Laser alignment of maleimide at 10 GW/cm²

Treat maleimide (SMILES O=C1C=CC(=O)N1) as a rigid rotor with polarizabilities 12.79, 8.51 and 5.22 Å³ along its principal axes of inertia a, b and c (B3LYP/def2-SVPD), in a linearly polarized, nonresonant laser. With no angular momentum about the polarization, a state is a function of the polarization's direction n = (x, y, z) in that frame. In GHz, with L = −i n×∇ on the unit sphere, rounded rotational constants, a coupling of 0.3163 per Å³·GW/cm² and an isotropic shift dropped,

H = 6.8 L_x² + 2.35 L_y² + 1.75 L_z² − 23.9x² − 10.4y².

Ignoring nuclear spin, bound the ground level E, the distance δ to the lowest level that is odd under n → −n, and the alignment ⟨x²⟩. All claims are about this model, not about experiment.

Bounds, including derived ones, are rounded outwards (lower ones down, upper ones up). Percentages come from the printed numbers.

Write X = x², Y = y² and Z = z², so that X + Y + Z = 1. Since ‖(iL_x − w·yz)ψ‖² ≥ 0, L_x² ≥ w(Z − Y) − w²YZ for any real w, and cyclically for the other axes. The choices w = (−0.332, 2.474, −2.21) give

6.8 L_x² ≥ −2.2576(Z − Y) − 0.7495232YZ,
2.35 L_y² ≥ 5.8139(X − Z) − 14.3835886ZX,
1.75 L_z² ≥ −3.8675(Y − X) − 8.547175XY,

so H ≥ U ≈ −14.219X − 12.01Y − 8.072Z − 0.75YZ − 14.384ZX − 8.547XY. A quadratic on a triangle is lowest at a corner, or at a stationary point of an edge or of the inside. The corners give −14.219, −12.010 and −8.072, and the stationary points −15.398 at (0.714, 0, 0.286) and −15.394 at (0.629, 0.371, 0). Hence E ≥ −15.40, where the potential alone gives −23.9.

The table shows what each square is worth, with the other w's optimized again. If the w's add to zero, U is the local energy of the exponential of a quadratic form, as in Barta's method. Slack is the distance to the best upper bound below, −14.3001535, relative to the zero-point energy 9.60.

choice | bound | slack
all three free | −15.40 | 11%
sum zero: (−0.306, 2.5, −2.194) | −15.41 | 12%
without 6.8 L_x² | −15.52 | 13%
without 2.35 L_y² | −18.08 | 39%
without 1.75 L_z² | −17.10 | 29%

Here the third free parameter gains almost nothing over Barta's form.

From above, |x|² has ⟨x²⟩ = 5/7 and energy 4.1·4/3 − 23.9·5/7 − 10.4/7, so E ≤ −13.09, too high by 13% of the zero-point energy. To converge, keep the spherical harmonics of one parity up to degree J (Ritz's upper bound), and among the rest replace the potential by −23.9. That lowers H and leaves only degree J + 2 coupled, while higher degrees lie above 1.75(J + 4)(J + 5) − 23.9.

J (even, odd) | E | odd level | δ | time
0, 1 | [−17.2, −11.4] | [−14.0, −12.3] | [−2.6, 4.9] | 10 ms
2, 3 | [−14.34, −14.18] | [−13.391, −13.370] | [0.78, 0.97] | 10 ms
4, 5 | [−14.30025, −14.29939] | [−13.387253, −13.387190] | [0.91213, 0.91306] | 20 ms
6, 7 | [−14.3001551, −14.3001535] | [−13.387247043, −13.387246975] | [0.912906, 0.912909] | 20 ms

This passes the three squares at J = 2. Without the laser δ would be 4.1, so it is now 0.22 of that. E is concave in the coefficient 23.9 of −x², with slope −⟨x²⟩. It is at least −14.17645 at 23.7 and −14.42436 at 24.1, and at most −14.30015 midway. So (−14.17645 + 14.30015)/0.2 ≤ ⟨x²⟩ ≤ (−14.30015 + 14.42436)/0.2, and the a axis of maleimide has 0.6185 ≤ ⟨x²⟩ ≤ 0.6211. The last Ritz state has means (0.62, 0.201, 0.179) for (X, Y, Z), uncertified.

Gaps and ratios use the printed bounds unless stated. Intermediate decimals and uncertified values are each rounded from full precision.